Choosing moments to bound the energy of the cation of quinoxaline in the Pariser–Parr–Pople model

The neutral parent is C₈H₆N₂, with the SMILES c1ccc2nccnc2c1. Its 10 heavy atoms, numbered in that order, have one π orbital each, and the 11 bonds are 1–2–…–10, 1–10 and 4–9. The Hamiltonian is H = −t Σ hᵢⱼ + Σ εᵢnᵢ + U Σ nᵢ↑nᵢ↓ + Σ Vᵢⱼ(nᵢ − 1)(nⱼ − 1), where hᵢⱼ = Σσ (c†ᵢσ cⱼσ + h.c.) hops along a bond. Here t = 2.4 eV and U = 11.26 eV. The site energy εᵢ is −2 eV on nitrogens 5 and 8, and 0 elsewhere. The geometry is idealized as flat, with bonds of 1.4 Å and regular rings. The last sum has each pair of atoms once. At r Å apart, Vᵢⱼ is Ohno's form U/√(1 + (Ur/14.4)²) rounded to 0.01 eV, which at the shortest distances gives 7.59 eV at 1.40 Å, 5.25 eV at 2.425 Å and 4.68 eV at 2.80 Å.

E₀ is the lowest energy of this finite lattice model with nine π electrons. Which of nine families of constraints raise a lower bound on it most cheaply?

Bounds are rounded outwards (lower ones down, upper ones up). Unless stated otherwise, gaps and percentages come from the printed numbers.

The Hückel levels are −6.0385, −4.1476, −4.1062, −2.4000, −1.9786, 0.6442, 2.4000, 2.7420, 3.6193 and 5.2655 eV, so nine free electrons leave an open shell, with one in the orbital at −1.9786 eV, at a total of −35.36 eV. With the interaction, the best determinant found gives E₀ ≤ −27.839 eV, and a Lanczos vector of spin 1/2 over 52,920 determinants gives E₀ ≤ −29.050 eV. Their difference, 1.211 eV, serves as the correlation energy.

A ground state chosen with total Sᶻ = ½ makes the matrix ⟨A†B⟩ positive semidefinite for A, B in any list of operators, and has ⟨A†(Σnᵢ − 9)⟩ = ⟨A†(Sᶻ − ½)⟩ = 0, so the least ⟨H⟩ under these conditions is a lower bound. The first list has 1, cᵢσ, nᵢ, nᵢ↑nᵢ↓, cᵢ↑cᵢ↓, the spins Sᵢ and their adjoints. Averaging over the symmetry (1↔2, 3↔10, 4↔9, 5↔8, 6↔7) leaves 325 unknown moments, and the bound is −36.928 eV. No state has the optimal moments found. They make atom 5 empty, single and double with probabilities p₀ = 0.026, p₁ = 0.974 and p₂ = 0.000, for which Cauchy–Schwarz limits √(⟨h₄₅⟩² + ⟨h₅₆⟩²) to √(8p₁)(√p₀ + √p₂) = 0.45, yet they have √(1.130² + 1.265²) = 1.70.

At atom 4 the equations of motion are
  [c₄↑, H] = −2.4c₃↑ − 2.4c₅↑ − 2.4c₉↑ + 11.26n₄↓c₄↑ + φc₄↑,
  [n₄↓c₄↑, H] = 11.26n₄↓c₄↑ + φn₄↓c₄↑ − 2.4(n₄↓c₃↑ − S⁻₄c₃↓ + c†₃↓c₄↑c₄↓) − 2.4(n₄↓c₅↑ − S⁻₄c₅↓ + c†₅↓c₄↑c₄↓) − 2.4(n₄↓c₉↑ − S⁻₄c₉↓ + c†₉↓c₄↑c₄↓),
where φ = 7.59(n₃ − 1) + 7.59(n₅ − 1) + 7.59(n₉ − 1) + 5.25(n₂ − 1) + … is the potential of the other atoms.
They suggest some of these nine candidates, each taken together with adjoints, spin-rotated images and i ↔ j:
- Hubbard operators: nᵢ↓cᵢ↑ on the 10 atoms
- bond hops: c†ᵢσ cⱼσ′ on the 11 bonds
- spin-dressed electrons: Sᶻᵢcⱼ↑ + S⁻ᵢcⱼ↓ on the 11 bonds
- charge-dressed electrons: nᵢcⱼ↑ on the 11 bonds
- spin twists: Sᵢ×Sⱼ on the 11 bonds
- distant pair dressings: c†ₖ↓cᵢ↑cᵢ↓ on the 14 pairs i, k two bonds apart
- distant pairs: cᵢσ cₖσ′ on the 14 pairs i, k two bonds apart
- two-site density matrices: ρ ⪰ 0 on the 11 bonds
- stationarity conditions: ⟨[H, A†B]⟩ = 0, true of any eigenstate, for A and B of the form cᵢ↑ or nᵢ↓cᵢ↑

Each round tries every candidate left. The table gives the share of the remaining gap that it closes, and in brackets the moments that it adds. Of those that close at least 2% and a third of the round's largest share, the best per added moment is kept. A row ends when its family is kept, and too large means over 3500 moments. Nothing tried in round 5 reaches 2%, so we stop there. Figures for sets whose bounds aren't printed use unrounded values.

candidate | round 1 | round 2 | round 3 | round 4 | round 5
Hubbard operators | 38% (140)
bond hops | 73% (700) | 61% (678) | 31% (636)
spin-dressed electrons | <0.1% (447) | 4% (587) | 17% (943) | 22% (880)
charge-dressed electrons | 25% (426) | 55% (566)
spin twists | 0% (113) | 0% (113) | 0% (113) | 1% (339) | 0.5% (290)
distant pair dressings | 2% (574) | 5% (770) | 3% (1237) | 3% (1237) | too large
distant pairs | 0.2% (427) | 0% (399) | 0% (399) | <0.1% (301) | 0% (301)
two-site density matrices | 24% (36) | 20% (0) | 1% (0) | 1% (0) | 0.3% (0)
stationarity conditions | 0% (170) | 0% (170) | 0% (170) | <0.1% (162) | <0.1% (162)

round | added | moments | largest block | seconds for the kept set | E₀ ≥ | gap/correlation energy
1 | Hubbard operators | 465 | 15 | 0.2 | −33.972 | 406%
2 | charge-dressed electrons | 1031 | 21 | 1 | −31.256 | 182%
3 | bond hops | 1667 | 37 | 4.1 | −30.576 | 126%
4 | spin-dressed electrons | 2547 | 37 | 12 | −30.237 | 98%

The spin-dressed electrons work together with the Hubbard operators: they raise the bound by 0.003 eV in round 1, but by 0.194 eV in round 2. Once the charge-dressed electrons are in, the gain from bond hops falls from 2.991 eV to 0.680 eV. Leaving one family out of the final set multiplies its gap by 1.36 (Hubbard operators), 1.46 (charge-dressed electrons), 1.54 (bond hops) and 1.29 (spin-dressed electrons).

Here are some uncertified moments of the optima found, beside the symmetry-averaged trial state's. Spin correlations are left out where the energy needn't fix them yet.

moment | round 1 | round 2 | round 4 | trial state
⟨n₁⟩ | 0.888 | 0.880 | 0.878 | 0.906
⟨n₃⟩ | 0.812 | 0.839 | 0.841 | 0.746
⟨n₄⟩ | 0.941 | 0.912 | 0.909 | 0.964
⟨n₅⟩ | 1.058 | 1.081 | 1.085 | 1.081
⟨n₆⟩ | 0.801 | 0.788 | 0.787 | 0.803
⟨n₁↑n₁↓⟩ | 0.141 | 0.121 | 0.131 | 0.163
⟨n₃↑n₃↓⟩ | 0.090 | 0.096 | 0.103 | 0.080
⟨n₄↑n₄↓⟩ | 0.198 | 0.157 | 0.164 | 0.204
⟨n₅↑n₅↓⟩ | 0.212 | 0.220 | 0.225 | 0.245
⟨n₆↑n₆↓⟩ | 0.108 | 0.090 | 0.097 | 0.120
⟨h₁₂⟩ | 1.304 | 1.190 | 1.207 | 1.387
⟨h₁,₁₀⟩ | 1.169 | 1.194 | 1.167 | 1.061
⟨h₃₄⟩ | 1.041 | 1.015 | 1.030 | 0.973
⟨h₄₅⟩ | 1.125 | 1.096 | 1.080 | 1.086
⟨h₄₉⟩ | 1.017 | 0.953 | 0.966 | 1.052
⟨S₁·S₂⟩ | – | – | −0.225 | −0.248
⟨S₁·S₁₀⟩ | – | – | −0.208 | −0.132
⟨S₃·S₄⟩ | – | – | −0.159 | −0.118
⟨S₄·S₅⟩ | – | – | −0.173 | −0.152

The mean occupations per one-electron orbital, each rounded on its own, are:

level | round 1 | round 2 | round 4 | trial state
−6.0385 | 1.991 | 1.980 | 1.982 | 1.978
−4.1476 | 1.983 | 1.940 | 1.966 | 1.952
−4.1062 | 1.939 | 1.924 | 1.911 | 1.941
−2.4000 | 1.842 | 1.640 | 1.644 | 1.916
−1.9786 | 1.145 | 1.316 | 1.258 | 1.012
0.6442 | 0.069 | 0.107 | 0.125 | 0.084
2.4000 | 0.008 | 0.036 | 0.045 | 0.047
2.7420 | 0.014 | 0.030 | 0.034 | 0.032
3.6193 | 0.006 | 0.016 | 0.022 | 0.023
5.2655 | 0.003 | 0.010 | 0.012 | 0.015

With the multipliers checked in interval arithmetic, the families kept give −30.237 ≤ E₀ ≤ −29.050 eV.